Temple and Lehmann bounds for a sum of two powers in the s wave

In the continuum in three dimensions, H = −∇² + V(r) (ħ = 1, mass ½), with V(r) = √r − 0.2/r. Bound the lowest level E with ℓ = 0, using N-term polynomials in r times r e^(−0.7r) or in r² times r e^(−0.15r²) as reduced radial functions. Errors are relative to the kinetic energy.

Bounds are rounded outwards (lower ones down, upper ones up), and Temple's parameter ρ is rounded down. Errors and the gap come from the printed numbers.

Temple's bound, E ≥ ⟨H⟩ − σ²/(ρ − ⟨H⟩) with σ² = ⟨H²⟩ − ⟨H⟩², follows from (H − E)(H − ρ) ≥ 0. It needs a ρ above ⟨H⟩ and no higher than the rest of this sector's spectrum. Interval arithmetic shows V ≥ 2.7542 − 0.00881875/sinh²(0.25r) − 1.97953125 sech²(0.25r). That Pöschl–Teller potential, a constant plus α²s(s − 1)/sinh²(αr) − α²b(b + 1) sech²(αr) with α = 0.25, s = 0.83 and b = 5.15, adds −α²(b − s − 2n)² to that constant for n nodes. It therefore has its second level at 2.7542 − (0.25·2.32)² ≈ 2.4178, so take ρ = 2.41. For reference, node counting gives 1.71270780 < E < 1.71270781, with a kinetic energy near 0.418. The tables give the N-term Ritz upper bound, that state's variance and Temple bound, and Lehmann's lower bound. Brackets give errors from the middle of the node count's interval.

For u = r e^(−0.7r), Hu/u = 1.2/r − 0.49 + √r. ⟨1/r⟩ = 0.7 and ⟨√r⟩ = 15√35 √π/112 ≈ 1.40437, so ⟨H⟩ ≈ 1.75437. The square is 1.44/r² − 1.176/r + 2.4/√r + 0.2401 − 0.98√r + r, so ⟨H²⟩ ≈ 1.411200 − 0.823200 + 1.887476 + 0.240100 − 1.376285 + 2.142857 ≈ 3.4821 and σ² ≈ 0.4043. Temple subtracts 0.4043/0.6556 ≈ 0.6167.
With u normalized and ru added, the matrices of 1, H and H² are S ≈ [[1, 2.14286], [2.14286, 6.12245]], H ≈ [[1.75437, 3.66093], [3.66093, 11.8566]] and G ≈ [[3.48215, 5.61595], [5.61595, 24.8158]]. From the unrounded entries, Ritz's equation is λ² − 4.51317λ + 4.83363 ≈ 0. Lehmann's bound, the best Temple bound in the span, is the root below ρ of det(G − ρH − λ(H − ρS)), here λ² − 13.9445λ + 20.7963 ≈ 0.
N | Ritz | its σ² | its Temple bound | Lehmann
1 | 1.755 (10%) | 0.4043 | 1.137 (138%) | 1.137 (138%)
2 | 1.749 (8.7%) | 0.239 | 1.387 (78%) | 1.698 (3.5%)
3 | 1.7173 (1.1%) | 0.0136 | 1.697 (3.8%) | 1.7105 (0.53%)
4 | 1.71301 (0.072%) | 0.00644 | 1.7037 (2.2%) | 1.7112 (0.36%)
6 | 1.712792 (0.020%) | 0.00104 | 1.7113 (0.34%) | 1.71245 (0.062%)
8 | 1.7127092 (0.00033%) | 0.0000955 | 1.71257 (0.033%) | 1.712682 (0.0062%)
At N = 8 (60 ms), the Ritz state's innermost 1% of probability carries 91% of σ², and its outermost 1% carries 1%. The node count's ρ = 2.478 would take Lehmann's bound to 1.7126999 (0.0019%).

For u = r e^(−0.15r²), Hu/u = −0.2/r + 0.9 + √r − 0.09r². ⟨1/r⟩ = √30/(5√π) ≈ 0.618038723, ⟨√r⟩ ≈ 1.40126348 and ⟨r²⟩ = 5, so ⟨H⟩ ≈ 1.7276557. The square is 0.04/r² − 0.36/r − 0.4/√r + 0.81 + 1.8√r + 1.036r − 0.162r² − 0.18r^(5/2) + 0.0081r⁴, so ⟨H²⟩ ≈ 0.02400 − 0.22249 − 0.30277 + 0.81000 + 2.52227 + 2.13429 − 0.81000 − 1.47133 + 0.33750 ≈ 3.02147 and σ² ≈ 0.03668. Temple subtracts 0.03668/0.6823 ≈ 0.05376.
Adding r²u gives S ≈ [[1, 5], [5, 41.6667]], H ≈ [[1.72766, 8.51201], [8.51201, 85.9318]] and G ≈ [[3.02147, 14.5775], [14.5775, 188.517]]. From the unrounded entries, Ritz's equation is λ² − 4.36784λ + 4.56038 ≈ 0. Lehmann's is λ² − 4.85431λ + 5.32376 ≈ 0.
N | Ritz | its σ² | its Temple bound | Lehmann
1 | 1.7277 (3.6%) | 0.0367 | 1.673 (9.5%) | 1.673 (9.5%)
2 | 1.727 (3.4%) | 0.0362 | 1.673 (9.5%) | 1.673 (9.5%)
3 | 1.7150 (0.55%) | 0.0156 | 1.692 (5.0%) | 1.695 (4.2%)
4 | 1.7147 (0.48%) | 0.0145 | 1.693 (4.7%) | 1.695 (4.2%)
6 | 1.71342 (0.17%) | 0.00947 | 1.699 (3.3%) | 1.701 (2.8%)
8 | 1.71309 (0.091%) | 0.00727 | 1.702 (2.6%) | 1.7037 (2.2%)
At N = 8 (70 ms), the Ritz state's innermost 1% of probability carries 74% of σ², and its outermost 1% carries 2%.

With ρ = 2.41, the tables give at best 1.712682 ≤ E ≤ 1.7127092, a gap of 0.0065%.